Free energy of the spin-½ XXZ model on the stacked Lieb lattice with two types of bond at T = 10

The infinite stacked Lieb lattice has sites A, B and C in each cell (x,y,z). With a bare letter meaning cell 0, the bonds of type 1 are the translates of A–B, A–B(−1,0,0), A–C and A–C(0,−1,0); those of type 2 are the translates of A–A(0,0,1), B–B(0,0,1) and C–C(0,0,1). Each site has Pauli matrices X, Y, Z, and H is the sum of −XᵢXⱼ − YᵢYⱼ − 4 ZᵢZⱼ over bonds of type 1 and −(1/2) XᵢXⱼ − (1/2) YᵢYⱼ − 2 ZᵢZⱼ over bonds of type 2. Bound f = −T ln tr e^(−H/T) per site.

Bounds are rounded outwards (lower ones down, upper ones up). Gaps and their scale Δ come from the printed numbers, and Δ is rounded up.

Cover the lattice with copies of a tile of N sites. The product of their Gibbs states gives Nf ≤ −T ln tr e^(−H_tile/T) + ⟨cut bonds⟩ (Gibbs–Bogoliubov).

The tile 1 = A, 2 = B, 3 = C has these levels, with Sᶻ = ΣZᵢ/2.
Sᶻ = ±1/2: on ↑↑↓, ↑↓↑, ↓↑↑, [0, 0, −2; 0, 0, −2; −2, −2, 8] gives 4 − 2√6, 0, 4 + 2√6
Sᶻ = ±3/2: −8
The trace is 2e^(4/5) + 2e^(0.0899) + 2 + 2e^(−0.8899) ≈ 9.4606, and the cut bonds average zero, so f ≤ −7.4904.

These are the bounds from the tiles found to keep the most squared coupling, with times that leave out that search.
N | bonds kept | f ≤ | time
3 | 2 of 7 | −7.4904 | 0.01 s
6 | 5 of 14 | −7.6278 | 0.01 s
9 | 8 of 21 | −7.6736 | 0.04 s
12 | 12 of 28 | −7.7651 | 1 s

Now order the sites by z, then y, then x, then letter. Give each a shield, a few earlier sites, and let h be its bonds to earlier sites. By strong subadditivity, f is at least the mean over sites of ⟨h⟩ − T[S(site and shield) − S(shield)]. Each term alone is at least −T ln λmax(R), where R is e^(−h/T) traced over the site.
A has the earlier neighbours B(−1,0,0), C(0,−1,0), A(0,0,−1), and R has eigenvalues 2.044 (×2), 2.106 (×2), 2.404 (×2), 3.113 (×2). Its shield then grows by C(0,0,−1), B(0,0,−1).
B has the earlier neighbours A, B(0,0,−1), and R has eigenvalues 2.043, 2.076, 2.387 (×2). Its shield then grows by C(1,−1,0), A(1,0,−1), C(1,0,−1).
C has the earlier neighbours A, C(0,0,−1), and R has eigenvalues 2.043, 2.076, 2.387 (×2). Its shield then grows by A(0,1,−1), C(0,1,−1), B(0,1,−1).
So −(10/3) ln(3.113 × 2.387 × 2.387) gives f ≥ −9.59. The Markov entropy decomposition instead minimizes that mean over density matrices that agree wherever their images under H's symmetries overlap, with shields grown to k sites. Its gap to the best tiling's f ≤ −7.7651 is given relative to Δ = 1.77, the most that the best lower bound lets f lie below −T ln 2.
k | unknown averages | f ≥ | gap/Δ | time
2 | 18 | −9.4282 | 94% | 0.2 s
3 | 44 | −8.9096 | 65% | 0.3 s
4 | 167 | −8.8236 | 60% | 0.8 s
5 | 536 | −8.6978 | 53% | 4 s

These are some uncertified averages in the density matrices that attain those bounds, with a dash where none of them holds the sites.
average | k = 2 | k = 3 | k = 5
⟨XX⟩ on A, B | 0.014 | 0.023 | 0.029
⟨ZZ⟩ on A, B | 0.621 | 0.615 | 0.579
⟨XX⟩ on A, A(0,0,1) | 0.008 | 0.023 | 0.023
⟨ZZ⟩ on A, A(0,0,1) | 0.621 | 0.541 | 0.496
⟨XX⟩ on B, B(0,0,1) | 0.010 | 0.027 | 0.026
⟨ZZ⟩ on B, B(0,0,1) | 0.620 | 0.467 | 0.422
⟨ZZ⟩ on B(−1,0,0), C(0,−1,0) | 0.994 | 0.614 | 0.506
⟨ZZ⟩ on B(−1,0,0), A(0,0,−1) | 0.996 | 0.615 | 0.473
⟨ZZ⟩ on A, C(1,−1,0) | – | 0.985 | 0.776

With translations as the only lattice symmetry, k = 4 gives −8.9526. For comparison, the high-temperature series −T ln 2 − (57/4)T⁻¹ + (35/6)T⁻² − (1085/96)T⁻³ is no bound. It is set beside the bounds on f here.
T | k = 4 ≥ | tiles ≤ | series
40 | −28.101 | −27.947 | −28.079
20 | −14.677 | −14.298 | −14.562
10 | −8.824 | −7.765 | −8.309
5 | −7.399 | −4.975 | −6.173
5/2 | −7.334 | −4.192 | −7.223